Ising model on the kagome bilayer, with J₁, J₁′, J₂, J₃ and h

The infinite kagome bilayer consists of the integer points (x, y, z) with z = 0 or 1, and x and y not both even, with metric R² = x² + xy + y² + z². Each site has a spin σ = ±1, and H = Σ J σᵢσⱼ − Σ h σᵢ, counting each pair once, with couplings labelled by symmetry class.

class | R² | example | pairs per site
1 | 1 | (1,0,0) to (0,1,0), Δz = 0 | 2
1′ | 1 | (1,0,0) to (1,0,1), Δz = ±1 | 1/2
2 | 2 | (0,1,0) to (1,0,1) | 2
3 | 3 | (−1,0,0) to (0,1,0) | 2

Bound the ground-state energy per site, E₀, for (J₁, J₁′, J₂, J₃, h) = (−3, 1, 3, 3, 13), (8, 8, 2, −4, 3), (5, 5, 3, −3, 33) and (6, 5, 3, −1, 3).

With spatial averages M = ⟨σ⟩ and C = ⟨σᵢσⱼ⟩, the energy per site is E = 2J₁C₁ + (1/2)J₁′C₁′ + 2J₂C₂ + 2J₃C₃ − hM. An inequality that holds in every state of a small cluster can be averaged over all the cluster's symmetry images. That makes it a linear constraint on these moments in any configuration, periodic or not. Below, a, b, c, … are the values on a cluster's sites, in order, and brackets give the classes of their pairs. Each step adds a constraint that the last optimum violates, and minimizes E again. The steps were picked from a wider search, with the final certificate known.

For (−3, 1, 3, 3, 13), E = −13M − 6C₁ + (1/2)C₁′ + 6C₂ + 6C₃. Term by term, E ≥ −63/2 at the moments (M, C₁, C₁′, C₂, C₃) = (1, 1, −1, −1, −1).
On the pair a (0,1,0), b (1,0,1) [in class 2], L₁ = ⟨(1−a)(1−b)⟩ = 1 − 2M + C₂ ≥ 0. It was −2 at the last optimum; now linear programming gives E ≥ −39/2 at (1, 1, −1, 1, −1).
On (1,0,0), (1,0,1) [in class 1′], L₂ = ⟨(1−a)(1−b)⟩ = 1 − 2M + C₁′ ≥ 0. It was −2; now E ≥ −37/2 at (1, 1, 1, 1, −1).
On (−1,0,0), (0,1,0) [in class 3], L₃ = ⟨(1−a)(1−b)⟩ = 1 − 2M + C₃ ≥ 0. It was −2, but (0, 1, −1, −1, −1) still reaches −37/2.
On the triangle a (1,0,0), b (−1,1,0), c (0,1,0) [ac, bc in class 1; ab in 3], ⟨(a+b−c)²⟩ = 3 − 4C₁ + 2C₃ ≥ 1, as the sum is odd, so L₄ = 1 − 2C₁ + C₃ ≥ 0. It was −2; now E ≥ −25/2 at (0, 0, −1, −1, −1).
On (1,−1,0), (−1,0,0), (0,1,0) [all pairs in class 3], (a+b+c)² ≥ 1 gives L₅ = 1 + 3C₃ ≥ 0. It was −2; now E ≥ −21/2 at (1/3, 1/3, −1/3, −1/3, −1/3).
The certificate is E + 21/2 = 6L₁ + (1/2)L₂ + 3L₄ + L₅, in which no term is negative. From above, a search of periodic cells suggests σ = −1 only where y + 2z ≡ 1 mod 4 (12-site cell). Per cell 8 of 24, 4 of 6, 16 of 24 and 16 of 24 pairs are antiparallel, which matches the optimum, so E₀ = −21/2.
Relative to the ordering energy (a uniformly random configuration’s energy minus this one’s), 21/2, the gap went 200%, 86%, 76%, 76%, 19%, 0, and dropping one constraint reopens it to 76% (L₁), 3.2% (L₂), 38% (L₄) or 19% (L₅). For general couplings the multipliers are 2J₂ on L₁, J₁′/2 on L₂, (h − J₁′ − 4J₂)/2 on L₃, −J₁ on L₄ and (2J₁ + J₁′ + 4J₂ + 4J₃ − h)/6 on L₅. Varying h alone, the proof holds for 13 ≤ h ≤ 19. Above 19 the structure is beaten by σ = +1 everywhere, with moments (1, 1, 1, 1, 1).

For (8, 8, 2, −4, 3), E = −3M + 16C₁ + 4C₁′ + 4C₂ − 8C₃. With L₁ to L₅, E ≥ −32 at (0, −1, −1, −1, 1).
On (1,0,0), (0,1,0), (1,1,0) [all pairs in class 1], (a+b+c)² ≥ 1 gives L₆ = 1 + 3C₁ ≥ 0. It was −2; now E ≥ −64/3 at (0, −1/3, −1, −1, 1).
On (1,0,0), (0,1,0), (1,0,1) [ab in 1; ac in 1′; bc in 2], (a+b+c)² ≥ 1 gives L₇ = 1 + C₁ + C₁′ + C₂ ≥ 0. It was −4/3; now E ≥ −17 at (1/3, −1/3, −1/3, −1/3, 1).
On the square a (1,0,0), b (0,1,0), c (1,0,1), d (0,1,1) [ab, cd in 1; ac, bd in 1′; ad, bc in 2], ⟨(a+b+c+d−1)²⟩ = 5 − 8M + 4C₁ + 4C₁′ + 4C₂ ≥ 1, so L₈ = 1 − 2M + C₁ + C₁′ + C₂ ≥ 0. It was −2/3; now E ≥ −16 at (0, −1/3, −1, 1/3, 1).
The certificate is E + 16 = 4L₆ + (5/2)L₇ + (3/2)L₈ + 8(1 − C₃). Take σ = −1 only where 2x − 2y + z ≡ 0, 2, 5 mod 6 (18-site cell). Per cell 24 of 36, 9 of 9, 12 of 36 and 0 of 36 pairs are antiparallel, which matches the optimum, so E₀ = −16.
Relative to the ordering energy, 16, the gap went 100%, 33%, 6.3%, 0, and dropping one constraint reopens it to 50% (L₆), 21% (L₇) or 6.3% (L₈). The simpler choice of σ = −1 only where y + z ≡ 0 mod 2 (6-site cell) has moments (0, −1/3, −1, 1/3, −1/3), so the certificate's nonzero term is 1 − C₃ = 4/3, and it lies 8·(4/3) = 32/3 above the lower bound.

For (5, 5, 3, −3, 33), E = −33M + 10C₁ + (5/2)C₁′ + 6C₂ − 6C₃. With L₁ to L₈, E ≥ −203/6 at (1, −1/3, 1, 1, 1).
On (1,0,0), (0,1,0) [in class 1], L₉ = ⟨(1−a)(1−b)⟩ = 1 − 2M + C₁ ≥ 0. It was −4/3; now E ≥ −45/2 at (1/2, 0, 0, 0, 1).
On a (1,0,0), b (0,1,0), c (1,1,0), d (1,0,1), e (0,1,1) [ab, ac, bc, de in 1; ad, be in 1′; ae, bd, cd, ce in 2], ⟨(a+b+c+d+e−2)²⟩ = 9 − 20M + 8C₁ + 4C₁′ + 8C₂ ≥ 1, so L₁₀ = 2 − 5M + 2C₁ + C₁′ + 2C₂ ≥ 0. It was −1/2; now E ≥ −221/10 at (3/5, 1/5, 1/5, 1/5, 1).
On a (1,0,0), b (0,1,0), c (1,1,0), d (1,0,1), e (0,1,1), f (1,1,1) [ab, ac, bc, de, df, ef in 1; ad, be, cf in 1′; ae, af, bd, bf, cd, ce in 2], ⟨(a+b+c+d+e+f−3)²⟩ = 15 − 36M + 12C₁ + 6C₁′ + 12C₂ ≥ 1, so L₁₁ = 7 − 18M + 6C₁ + 3C₁′ + 6C₂ ≥ 0. It was −4/5; now E ≥ −131/6 at (2/3, 1/3, 1/3, 1/3, 1).
The certificate is E + 131/6 = 4L₁ + (3/2)L₂ + 8L₉ + (1/3)L₁₁ + 6(1 − C₃). Take σ = −1 only where 2x − 2y + z ≡ 1 mod 6 (18-site cell). Per cell 12 of 36, 3 of 9, 12 of 36 and 0 of 36 pairs are antiparallel, which matches the optimum, so E₀ = −131/6.
Relative to the ordering energy, 131/6, the gap went 55%, 3.1%, 1.2%, 0, and dropping one constraint reopens it to 12% (L₁), 9.2% (L₂), 24% (L₉) or 1.2% (L₁₁). As C₁ = 1/3 − L₁ − (1/2)L₂ + (1/6)L₁₁, any configuration within ε of E₀ has 1/3 − (1/3)ε ≤ C₁ ≤ 1/3 + (1/2)ε.

For (6, 5, 3, −1, 3), E = −3M + 12C₁ + (5/2)C₁′ + 6C₂ − 2C₃. With L₁ to L₁₁, E ≥ −329/30 at (−1/15, −1/3, 1/3, −1, 1).
On (1,0,0), (0,1,0), (1,1,1) [ab in 1; ac, bc in 2], (a+b+c)² ≥ 1 gives L₁₂ = 1 + C₁ + 2C₂ ≥ 0. It was −4/3; now E ≥ −53/6 at (0, −1/3, −1/3, −1/3, 1).
On the sites of L₁₀, ⟨(a+b+c+d+e)²⟩ = 5 + 8C₁ + 4C₁′ + 8C₂ ≥ 1, so L₁₃ = 1 + 2C₁ + C₁′ + 2C₂ ≥ 0. It was −2/3; now E ≥ −233/30 at (1/5, −1/3, 1/3, −1/3, 1).
On the tetrahedron a (1,0,0), b (0,1,0), c (1,0,1), d (1,1,1) [ab, cd in 1; ac in 1′; ad, bc, bd in 2], ⟨(a+b+c+d−1)²⟩ = 5 − 8M + 4C₁ + 2C₁′ + 6C₂ ≥ 1, so L₁₄ = 2 − 4M + 2C₁ + C₁′ + 3C₂ ≥ 0. It was −2/15; now E ≥ −23/3 at (1/6, −1/3, 1/3, −1/3, 1).
On the sites of L₁₁, ⟨(a+b+c+d+e+f−1)²⟩ = 7 − 12M + 12C₁ + 6C₁′ + 12C₂ ≥ 1, so L₁₅ = 1 − 2M + 2C₁ + C₁′ + 2C₂ ≥ 0. It was −1/3; now E ≥ −43/6 at (0, −1/3, 1/3, −1/3, 1).
The certificate is E + 43/6 = (13/6)L₆ + (1/2)L₁₂ + L₁₃ + (3/2)L₁₅ + 2(1 − C₃). Take σ = −1 only where 2x − 2y + z ≡ 0, 1, 4 mod 6 (18-site cell). Per cell 24 of 36, 3 of 9, 24 of 36 and 0 of 36 pairs are antiparallel, which matches the optimum, so E₀ = −43/6.
Relative to the ordering energy, 43/6, the gap went 53%, 23%, 8.4%, 7.0%, 0, and dropping one constraint reopens it to 60% (L₆), 4.7% (L₁₂), 9.3% (L₁₃) or 7.0% (L₁₅). For general couplings the multipliers are (4J₁ − J₁′ − 2J₂)/6 on L₆, (2J₂ − J₁′)/2 on L₁₂, (J₁′ − h)/2 on L₁₃, h/2 on L₁₅ and −2J₃ on (1 − C₃). Varying h alone, the proof holds for 0 ≤ h ≤ 5. Above 5 the structure is beaten by σ = −1 only where x − y ≡ 0 mod 3 (18-site cell), with moments (1/3, −1/3, 1, −1/3, 1).

The searches whose results were kept took 0.5 s.